Glauber dynamics of a lattice gas on the star lattice 3.12.12

Every site of the star lattice 3.12.12 (each site has 2 triangle bonds and 1 linking bond) has a particle (●) or none (○). A configuration's weight has a factor 0 per triangle bond with both ends occupied, 3 per linking bond with both ends occupied and 1/8 per particle. At rate 1 each site is redrawn given the rest. Bound the generator's least nonzero decay rate Δ, for all large periodic systems whose sides are multiples of 6 cells.

All bounds and ranges are rounded outwards (lower limits down, upper ones up). The percentage width comes from the printed bounds.

Dobrushin's bound. A one-site difference between two coupled copies heals at rate 1. It spreads to a neighbour no faster than its influence, the total variation by which it changes that neighbour's law. So Δ ≥ 1 − Σ influence. Throughout, outside neighbours are treated as independent, even if shared or adjacent, which only adds cases. A site's law, as one neighbour (the partner) changes, with one row for each value of its odds:
other neighbours | odds ●:○ without the partner | P(●) if the partner is ●, ○ | influence
triangle bond:
triangle ●, linking ● | 0:1 | 0, 0 | 0
triangle ○, linking ● | 3:8 | 0, 3/11 | 3/11
triangle ○, linking ○ | 1:8 | 0, 1/9 | 1/9
linking bond:
triangle ●● | 0:1 | 0, 0 | 0
triangle ○○ | 1:8 | 3/11, 1/9 | 16/99
Here 1 − (2·3/11 + 1·16/99) gives Δ ≥ 29/99.

Pairs. Minus the generator is a sum H of projectors hₓ = 1 − (conditional average over site x), which commute unless adjacent, so H² ≥ H + Σ{h,h′} over bonds. Also {h,h′} ≥ −c(h + h′), with c the two sites' maximal correlation given the rest. The largest distinct values:
bond | their odds without each other | joint weights | c²
triangle | 3:8, 3:8 | [[0,3], [3,8]] | 9²/(3·11·3·11) = 9/121
linking | 1:8, 1:8 | [[3,8], [8,64]] | 128²/(11·72·11·72) = 256/9801
So the largest c on each bond equals the largest influence, and this gains nothing on Dobrushin.

The coefficient of h may depend on the other sites, which h leaves alone. An exact check shows {h,h′} + ah + a′h′ ≥ 0 with these a, listed by the site's odds without its partner, for partner ●, ○ (a dash where h vanishes):
linking bond: 1:8 → −0.06, 0.26
triangle bond: 3:8 → –, 0.28; 1:8 → –, 0.12
Over its bonds, a site's a add up to −0.06 + 2·0.28 = 0.5 amid triangle ○○, linking ●; 0.26 + 2·0.12 = 0.5 amid triangle ○○, linking ○. The largest possible sum is 0.5, so Δ ≥ 0.5.

Clusters. A semidefinite program shares the products in H² among the bonds and the connected sets of k sites, so that each set's Σb{h,h′} + Σah is ≥ 0 for every boundary. Then Δ ≥ 1 − Σa, summed over the sets that contain a site.
k | shapes | boundary cases | Δ ≥ (each a constant) | Δ ≥ (each a depends on the neighbours) | unknowns in the latter | seconds
2 | 2 | 7 | 0.292 | 0.521 | 4 | 0.02
3 | 2 | 22 | 0.574 | 0.690 | 16 | 0.03
4 | 3 | 42 | 0.651 | 0.720 | 30 | 0.05
5 | 3 | 78 | 0.689 | 0.727 | 51 | 0.2
Without the positive products of non-neighbours, k = 5 gives 0.689.

Upper bound. Δ ≤ ⟨H²⟩/⟨H⟩ for any test function. Take Σεₓuₓ, with u = 1, 0 on ●, ○ and ε having phases in multiples of π/3 whose differences have mean cosine −1/2 on triangle bonds and 1 on linking bonds (averaging over the pattern's symmetric images gives every such bond that mean). With dₓ = hₓuₓ, the ratio is 1 + 2Σ_bonds Re(ε*ε′)⟨dd′⟩/Σ_sites |ε|²⟨d²⟩. Each average lies between its extremes over all boundary conditions of a surrounding patch:
patch | ⟨d²⟩ | ⟨dd′⟩ triangle | ⟨dd′⟩ linking | Δ ≤
6 sites (0.01 s) | 0.0776 to 0.0921 | 0.0088 to 0.0117 | −0.0123 to −0.0066 | 0.833
10 sites (0.02 s) | 0.0845 to 0.089 | 0.0103 to 0.0112 | −0.0123 to −0.0112 | 0.759
14 sites (0.03 s) | 0.0868 to 0.088 | 0.0106 to 0.0111 | −0.012 to −0.0113 | 0.752
20 sites (0.5 s) | 0.0868 to 0.0872 | 0.01088 to 0.01096 | −0.0117 to −0.0114 | 0.745
Per cell, the last is 1 + (−6·0.01088 − 6·0.0114)/(6·0.0872). So 0.727 ≤ Δ ≤ 0.745, a width of 2.4% of the upper bound.